An infinite checkered ladder of AlAs, with a cell of 9.3 bohr and model ions

The chain runs along x with period a = 9.3 bohr, and each cell holds Al at (0, 2.3, 0), (1/2, −2.3, 0) and As at (0, −2.3, 0), (1/2, 2.3, 0), given as (x/a, y, z) with y and z in bohr. The atoms are clamped model ions, with Z = 3, r_c = 1.15 for Al, and Z = 5, r_c = 0.9 for As. They repel as point charges, and attract an electron by −Z[erf(2r/r_c + 2) + erf(2r/r_c − 2)]/2r. Electrons, N = 16 per cell, move in all of three-dimensional space with kinetic energy p²/2 and repulsion 1/r (atomic units). Bound the ground-state energy per cell, e, in the limit of long periodic supercells. Then do the same for a second geometry (alternating linear chain), with N = 8. That chain runs along x with period a = 8.8 bohr, and each cell holds Al at (0, 0, 0) and As at (1/2, 0, 0), given as (x/a, y, z) with y and z in bohr.

Bounds are rounded outwards (lower ones down, upper ones up). Gaps, percentages and bounds on energy differences come from the printed numbers.

From below. Replace the repulsion by erf(r/s)/r with s = 1.8, which is smaller and has a positive Fourier transform. Its energy then lies above its tangent at any reference charge (Onsager). Neutralize each ion by Gaussian clouds ∝ exp(−r²/w²), with the charges Al 1.6 (w = 2.6) + 1.4 (w = 2.5); As 5 (w = 1.7). The electrons become independent, and a cloud of charge q adds q erf(r/√(w² + s²))/r to its ion's potential, which makes it short-ranged:

r | 0.5 | 1 | 2 | 3 | 5
Al | 0.75 | −0.020 | −0.52 | −0.17 | −0.014
As | 1.2 | −0.96 | −0.63 | −0.14 | −0.0043

The constants per cell are −N/(s√π) = −5.015 for the electrons' self-energy, −11.910 for the clouds', and 1.350 from the leftover repulsions Σqq′ erfc(d/√(w² + w′² + s²))/d between sites at distance d. They come from these pairs, at unrounded d:

pair | d | number per cell | energy
Al–As | 4.600 | 2 | 0.440
Al–As | 4.650 | 4 | 0.832
Al–Al | 6.541 | 2 | 0.060
As–As | 6.541 | 2 | 0.016
Al–Al | 9.300 | 2 | 0.002
others | – | – | 0.0003

Neumann walls can only lower the levels, so cut space at a centred tube of cross-section 17 × 12. Outside it the potential exceeds −0.0077, so nothing there lies below the Fermi level, −0.0962. Each screened ion's potential is negative from the walls on, so adding its mirror images lowers the potential inside and makes it periodic. Those bands are certified with 4541 cosine and plane waves, where a Schur complement for the others costs 0.0056, and on 15 k-points, where concavity in k costs 0.0041. With both allowances they sum to at least −4.375, and the occupied ones, with all but the farthest waves' part of that complement, are:

band | parity | near k = 0 | sampled range | electrons | energy
1 | even in z | −0.558 | −0.558 to −0.527 | 2 | −1.093
2 | even in z | −0.497 | −0.527 to −0.497 | 2 | −1.014
3 | even in z | −0.267 | −0.306 to −0.267 | 2 | −0.587
4 | even in z | −0.220 | −0.299 to −0.220 | 2 | −0.508
5 | even in z | −0.210 | −0.210 to −0.140 | 2 | −0.348
6 | even in z | −0.180 | −0.180 to −0.134 | 2 | −0.313
7 | odd in z | −0.164 | −0.164 to −0.123 | 2 | −0.299
8 | odd in z | −0.096 | −0.123 to −0.096 | 2 | −0.206
The energies total −4.368. Concavity, the farthest waves and rounding take off another 0.007.

From above. Take Bloch orbitals that vanish on the walls (3982 waves, periodic parts frozen around each of 5 k-points). Confining the electric field to the tube can only raise its energy (Thomson), which bounds the electrostatics by an Ewald sum over mirror images, whose cores only repel. The freezing damps exchange at separation r by no more than a factor 1 − (r/25)², and what lies beyond is negative and dropped.

trial state | kinetic | ions and Hartree ≤ | exchange ≤ | e ≤ | time
unpolarized | 5.676 | −17.631 | −3.980 | −15.93 | 9 s

The lower bound depends on the clouds as follows, each with its own s. The sums list the three constants in the order above, and gaps are relative to the trial state's exchange energy.

clouds | s | constants + bands | e ≥ | gap to −15.93, over 3.980 | time
points (w = 0) | 2.5 | −3.611 − 15.346 + 0.173 − 3.204 | −21.99 | 152% | 20 s
Al 3 (w = 2.6); As 5 (w = 1.7) | 1.8 | −5.015 − 11.873 + 1.405 − 4.467 | −19.95 | 101% | 23 s
Al 1.6 (w = 2.6) + 1.4 (w = 2.5); As 5 (w = 1.7) | 1.8 | −5.015 − 11.910 + 1.350 − 4.375 | −19.95 | 101% | 20 s

At fixed clouds, s trades two losses, measured here in the best trial state: the dropped repulsion erfc(r/s)/r, mirror images included, and the energy of the density's fluctuations about its mean.

s | dropped repulsion | fluctuations | constants + bands | e ≥
0.81 | 0.352 | 7.47 | −11.144 − 13.864 + 0.794 − 0.857 | −25.08
1.3 | 0.922 | 3.62 | −6.944 − 12.968 + 1.008 − 1.943 | −20.85
1.8 | 1.78 | 2.06 | −5.015 − 11.910 + 1.350 − 4.375 | −19.95
2.2 | 2.62 | 1.42 | −4.103 − 11.058 + 1.724 − 6.938 | −20.38
2.7 | 3.83 | 0.953 | −3.343 − 10.055 + 2.316 − 10.460 | −21.55

The walls can also be moved in. The spreads are the electrons' uncertified rms y and z.

tube | potential outside ≥ | e ≥ (Neumann) | spread | e ≤ (Dirichlet) | spread
12 × 7 | −0.33 | −21.63 | some at the floor | −15.25 | 2.61, 1.25
15 × 10 | −0.037 | −19.99 | 2.60, 1.51 | −15.83 | 2.71, 1.42
17 × 12 | −0.0077 | −19.95 | 2.57, 1.49 | −15.93 | 2.71, 1.51

So −19.95 ≤ e ≤ −15.93, a gap of 0.251 per electron. Per cell it is 101% of the trial exchange energy and 25% of the upper bound's size. Narrowing the tube to 12 × 7 costs 1.68 below and 0.68 above, and there the proved floor outside, which is not sharp, limits the Fermi level. At s = 1.8 the two losses make up 44.3% and 51.2% of the gap, and the band sum's allowances 0.2%, which leaves 4.3% for the rest.

The second chain. With s = 1.8 and the clouds Al 1.6 (w = 2.5) + 1.4 (w = 2.9); As 5 (w = 1.7), the pair terms include 0.607 from 2 Al–As at 4.400 and 0.003 from 1 Al–Al at 8.800. In a tube of 12 × 12, the floor outside is −0.0051 and the bands fill to −0.111:

band | parity | near k = 0 | sampled range | electrons | energy
1 | even in y, even in z | −0.519 | −0.519 to −0.508 | 2 | −1.027
2 | even in y, even in z | −0.234 | −0.311 to −0.234 | 2 | −0.554
3 | odd in y, even in z | −0.133 | −0.133 to −0.108 | 1.75 | −0.216
4 | even in y, odd in z | −0.133 | −0.133 to −0.108 | 1.75 | −0.216
5 | even in y, even in z | −0.125 | −0.125 to 0.040 | 0.5 | −0.059
The energies total −2.072. Concavity, the farthest waves and rounding take off another 0.004.

trial state | kinetic | ions and Hartree ≤ | exchange ≤ | e ≤ | time
unpolarized | 2.764 | −8.758 | −1.906 | −7.90 | 2 s

clouds | s | constants + bands | e ≥ | gap to −7.90, over 1.906 | time
points (w = 0) | 2.6 | −1.736 − 7.378 + 0.114 − 1.902 | −10.91 | 158% | 2 s
Al 3 (w = 2.7); As 5 (w = 1.7) | 1.8 | −2.508 − 5.899 + 0.613 − 2.084 | −9.88 | 104% | 2 s
Al 1.6 (w = 2.5) + 1.4 (w = 2.9); As 5 (w = 1.7) | 1.8 | −2.508 − 5.905 + 0.610 − 2.076 | −9.88 | 104% | 2 s

s | dropped repulsion | fluctuations | constants + bands | e ≥
0.81 | 0.162 | 3.81 | −5.572 − 6.868 + 0.401 − 0.463 | −12.51
1.3 | 0.420 | 1.87 | −3.472 − 6.426 + 0.484 − 0.987 | −10.41
1.8 | 0.794 | 1.08 | −2.508 − 5.905 + 0.610 − 2.076 | −9.88
2.2 | 1.15 | 0.753 | −2.052 − 5.485 + 0.741 − 3.226 | −10.03
2.7 | 1.65 | 0.512 | −1.672 − 4.991 + 0.937 − 4.779 | −10.51

tube | potential outside ≥ | e ≥ (Neumann) | spread | e ≤ (Dirichlet) | spread
7 × 7 | −0.18 | −10.26 | some at the floor | −7.38 | 1.26, 1.26
10 × 10 | −0.022 | −9.91 | 1.55, 1.55 | −7.85 | 1.41, 1.48
12 × 12 | −0.0051 | −9.88 | 1.53, 1.53 | −7.90 | 1.54, 1.46

So −9.88 ≤ e ≤ −7.90, a gap of 0.248 per electron. Per formula unit (2 in the first cell and 1 in the second), the second energy minus the first lies between −1.92 and 2.08, though the upper bounds alone differ by 0.07.